Freezing one spin at a time: a lower bound for an acyclic C₁₃H₁₅ cation in the Hubbard model

The neutral parent is C₁₃H₁₅, with the SMILES [CH2]C=C(C=C)C=C(C([CH2])=C)C([CH2])=C. Its 13 carbons, numbered in that order, have one π orbital each, and the 12 bonds are 1–2–3–4–5, 6–7–8–9, 11–12, 3–6, 7–11, 8–10 and 11–13. The Hamiltonian is H = −t Σ hᵢⱼ + U Σ nᵢ↑nᵢ↓, where hᵢⱼ = Σσ (c†ᵢσ cⱼσ + h.c.) hops along a bond. Here t = 1 and U = 3, so energies are in units of t.

We bound E₀, the lowest energy of this finite lattice model with 12 π electrons, from below using only 13×13 matrices.

Bounds are rounded outwards (lower ones down, upper ones up), unless marked “about”. Gaps and percentages come from the printed numbers.

The Hückel levels are ±2.236, ±1.848, ±1.414, ±1, ±0.765 and 0 (three times), so 12 free electrons leave an open shell, with two in the three orbitals at 0. Minimizing the one-body part and the interaction separately gives about −14.53. From above, the best determinant found, with Sᶻ = 1, gives −7.754 and a matrix-product state of bond dimension 200 gives E₀ ≤ −9.020, a correlation energy of 1.266.

Every multiplet has a state with six electrons of each spin. Write H = H↑ + H↓, where H↑ has the up spins' one-body terms and half of the interaction. The down electrons don't move in H↑ (a Falicov–Kimball model), so its minimum is found by freezing them on six atoms, raising those by 1.5, and filling the lowest six levels. H↓ has the same minimum. There are 1,716 patterns, in 317 symmetry classes, and all were bounded in interval arithmetic in 0.03 s. These are the lowest eight and the highest two. A bond is cut if just one of its ends holds a frozen electron.

frozen on | equivalent patterns | bonds cut | moving electrons there | energy ≥
{1, 3, 5, 7, 9, 10} | 2 | 10 | 1.03 | −5.0338
{2, 4, 9, 10, 12, 13} | 1 | 8 | 1.02 | −4.9833
{2, 7, 9, 10, 12, 13} | 2 | 9 | 1.00 | −4.9501
{1, 5, 7, 9, 10, 11} | 2 | 8 | 1.04 | −4.9441
{1, 3, 5, 9, 10, 11} | 2 | 10 | 1.07 | −4.9387
{1, 3, 4, 7, 9, 10} | 4 | 9 | 1.08 | −4.9070
{1, 7, 9, 10, 12, 13} | 2 | 8 | 0.96 | −4.8899
{1, 3, 5, 6, 9, 10} | 2 | 7 | 1.08 | −4.8888
{2, 3, 4, 6, 7, 8} | 2 | 5 | 1.18 | −3.9211
{2, 3, 6, 7, 8, 11} | 2 | 6 | 1.21 | −3.8863

With {1, 3, 5, 7, 9, 10} frozen, the filled levels are −1.764, −1.342, −1.065, −0.500, −0.363 and 0, and the next is 1.044. Before rounding, the filled levels add up to the table's first energy, so E₀ ≥ 2×(−5.0338) = −10.0676. That closes 81% of the distance from −14.53 to the upper bound and leaves 83% of the correlation energy.

Nothing yet makes the frozen and the moving electrons share one density, as the two spins do at Sᶻ = 0 in any multiplet. Adding Σ wᵢ(nᵢ↑ − nᵢ↓) to H↑ and subtracting it from H↓ leaves H unchanged, and keeps the halves mirror images. A moving electron now pays wᵢ and a frozen one −wᵢ. The table gives mean densities per spin and atom for the pattern above, each rounded on its own, and tuned values of w, with w₁ = 0.

equivalent atoms | frozen | moving | trial state | w
1, 5 | 1 | 0.16 | 0.46 | 0
2, 4 | 0 | 0.76 | 0.47 | 0.09
3 | 1 | 0.25 | 0.41 | 0.07
6 | 0 | 0.76 | 0.45 | 0.06
7 | 1 | 0.23 | 0.41 | 0.05
8, 11 | 0 | 0.61 | 0.48 | 0.13
9, 10, 12, 13 | 1/2 | 0.42 | 0.48 | −0.06

lowest patterns now | bonds cut | filled levels' sum ≥ | Σw over the pattern | energy ≥
{2, 4, 6, 8, 9, 12} | 9 | −4.5624 | 0.25 | −4.8124
{2, 6, 8, 9, 11, 12} | 8 | −4.5159 | 0.29 | −4.8059
{1, 5, 6, 8, 9, 11} | 9 | −4.5447 | 0.26 | −4.8047
{1, 2, 4, 6, 9, 11} | 9 | −4.4933 | 0.31 | −4.8033
{1, 3, 5, 9, 10, 11} | 10 | −4.7221 | 0.08 | −4.8021
{1, 3, 4, 9, 10, 11} | 9 | −4.6317 | 0.17 | −4.8017

So E₀ ≥ 2×(−4.8124) = −9.6248, and the gap shrinks by 42%, to 48% of the correlation energy. For other U and electron numbers N the same steps give:

U | N | a lowest pattern at w = 0 | bonds cut | E₀ ≥ | with tuned w | E₀ ≤ (determinant)
−4 | 12 | {2, 4, 6, 9, 10, 11} | 11 | −31.687 | −31.503 | −29.255
0.5 | 12 | {1, 3, 5, 7, 9, 10} | 10 | −13.556 | −13.440 | −13.264
2 | 12 | {1, 3, 5, 7, 9, 10} | 10 | −11.224 | −10.842 | −9.669
4 | 12 | {1, 3, 5, 7, 9, 10} | 10 | −9.148 | −8.672 | −6.412
8 | 12 | {1, 7, 9, 10, 12, 13} | 8 | −7.017 | −6.531 | −3.993
16 | 12 | {1, 7, 9, 10, 12, 13} | 8 | −5.542 | −5.085 | −2.845
3 | 10 | {1, 9, 10, 12, 13} | 5 | −11.874 | −10.545 | −8.844
3 | 14 | {2, 4, 6, 8, 9, 10, 11} | 10 | −7.068 | −6.625 | −4.754